A particle in a polyiamond of 19 triangles

·· ·· ▲A ·· ▲B ·· ··
▼C ▲D ▼E ▲F ▼G ▲H ▼I
▲J ▼K ▲L ▼M ▲N ▼O ▲P
·· ·· ▼Q ▲R ▼S ·· ··

These equilateral triangles of side 1 are joined along their common edges. Bound the lowest eigenvalue λ₁ of the continuum −∇² with hard walls. Where is the particle?

Bounds are rounded outwards (lower ones down, upper ones up), and the tabulated levels μ are rounded down. Gaps come from the printed bounds.

The area is 19√3/4, so Faber–Krahn gives λ₁ ≥ 2.208. Along the three lattice directions, chord lengths ℓ are at most (4, 3, 3) in D, E, F, G, H, K, L, M, N and O; (3, 3, 2) in Q, R and S; (4, 3, 1) in C, I, J and P. Each chord costs at least π²/ℓ², |∇ψ|² is 2/3 of the three squared derivatives' sum, and no triangle, listed or not, has a smaller Σ1/ℓ² than the first, so λ₁ ≥ (2π²/3)(1/16 + 1/9 + 1/9) ≥ 1.873.

Crouzeix–Raviart functions are linear on each triangle and match only at edge midpoints. Their lowest level μ obeys μu = 16u − 4s, where s sums u over the other edges of an edge's two triangles. By Collatz–Wielandt, the largest s/u for any positive u on the 21 inner edges bounds μ from below:

edge | u | s | s/u ≤
AE | 36 | 54 + 70 = 124 | 3.445
BG | 36 | 70 + 54 = 124 | 3.445
CD | 30 | 54 + 50 = 104 | 3.467
DE | 54 | 36 + 30 + 50 + 70 = 186 | 3.445
DK | 50 | 30 + 54 + 31 + 57 = 172 | 3.440
EF | 70 | 36 + 54 + 70 + 83 = 243 | 3.472
FG | 70 | 36 + 70 + 83 + 54 = 243 | 3.472
FM | 83 | 70 + 70 + 74 + 74 = 288 | 3.470
GH | 54 | 36 + 70 + 30 + 50 = 186 | 3.445
HI | 30 | 54 + 50 = 104 | 3.467
HO | 50 | 54 + 30 + 57 + 31 = 172 | 3.440
JK | 31 | 50 + 57 = 107 | 3.452
KL | 57 | 50 + 31 + 74 + 43 = 198 | 3.474
LM | 74 | 83 + 57 + 43 + 74 = 257 | 3.473
LQ | 43 | 57 + 74 + 18 = 149 | 3.466
MN | 74 | 83 + 74 + 57 + 43 = 257 | 3.473
NO | 57 | 50 + 74 + 43 + 31 = 198 | 3.474
NS | 43 | 74 + 57 + 18 = 149 | 3.466
OP | 31 | 50 + 57 = 107 | 3.452
QR | 18 | 43 + 18 = 61 | 3.389
RS | 18 | 43 + 18 = 61 | 3.389

So μ ≥ 16 − 4×66/19 = 40/19, from KL and NO. Liu's bound 1/λ₁ ≤ 1/μ + (0.1893h)² allows for what such functions miss on triangles of side h. With h = 1 it gives λ₁ ≥ 1.957. From above, take a continuous piecewise linear ψ with these values on the lattice with h = 1/2, where dots lie on the wall:

             ·       ·
           ·   ·   ·   ·
 ·   ·   ·   4   ·   4   ·   ·   ·
   ·   4   9  12  12   9   4   ·
     ·   9  16  19  16   9   ·
   ·   4  12  18  18  12   4   ·
 ·   ·   ·  10  14  10   ·   ·   ·
           ·   6   6   ·
             ·   ·   ·

With Σψ² = 2985 and Σψψ′ = 7350 over neighbouring pairs, λ₁ ≤ 32(8955 − 7350)/(8955 + 7350) ≤ 3.150. On finer meshes, the same two methods give:

h | edges | μ | lower | upper | gap/upper | time
1/2 | 99 | 2.570 | 2.512 | 3.144 | 20% | 10 ms
1/4 | 426 | 2.7188 | 2.702 | 2.915 | 7.3% | 20 ms
1/8 | 1764 | 2.7727 | 2.768 | 2.844 | 2.7% | 50 ms
1/16 | 7176 | 2.7927 | 2.791 | 2.820 | 1.0% | 0.3 s (also bounding λ₂ to λ₅)

Given λ₂ ≥ 6.23 from the last mesh, Lehmann–Goerisch with 2405 quartic functions narrows this to 2.805305 ≤ λ₁ ≤ 2.805406.

From the largest down, the probabilities in the best trial state, and in brackets those of the Crouzeix–Raviart eigenvector at h = 1 (both uncertified), are M 21.1% (16.3%), F 15.1% (15.1%), L 11.6% (9.6%), N 11.6% (9.6%), E 6.2% (8.1%), G 6.2% (8.1%), K 5.4% (6.0%), O 5.4% (6.0%), D 4.6% (5.5%), H 4.6% (5.5%), Q 2.6% (1.9%), S 2.6% (1.9%) and the other seven together 3.0% (6.1%). As rounded, they add up to 100.0% (99.7%).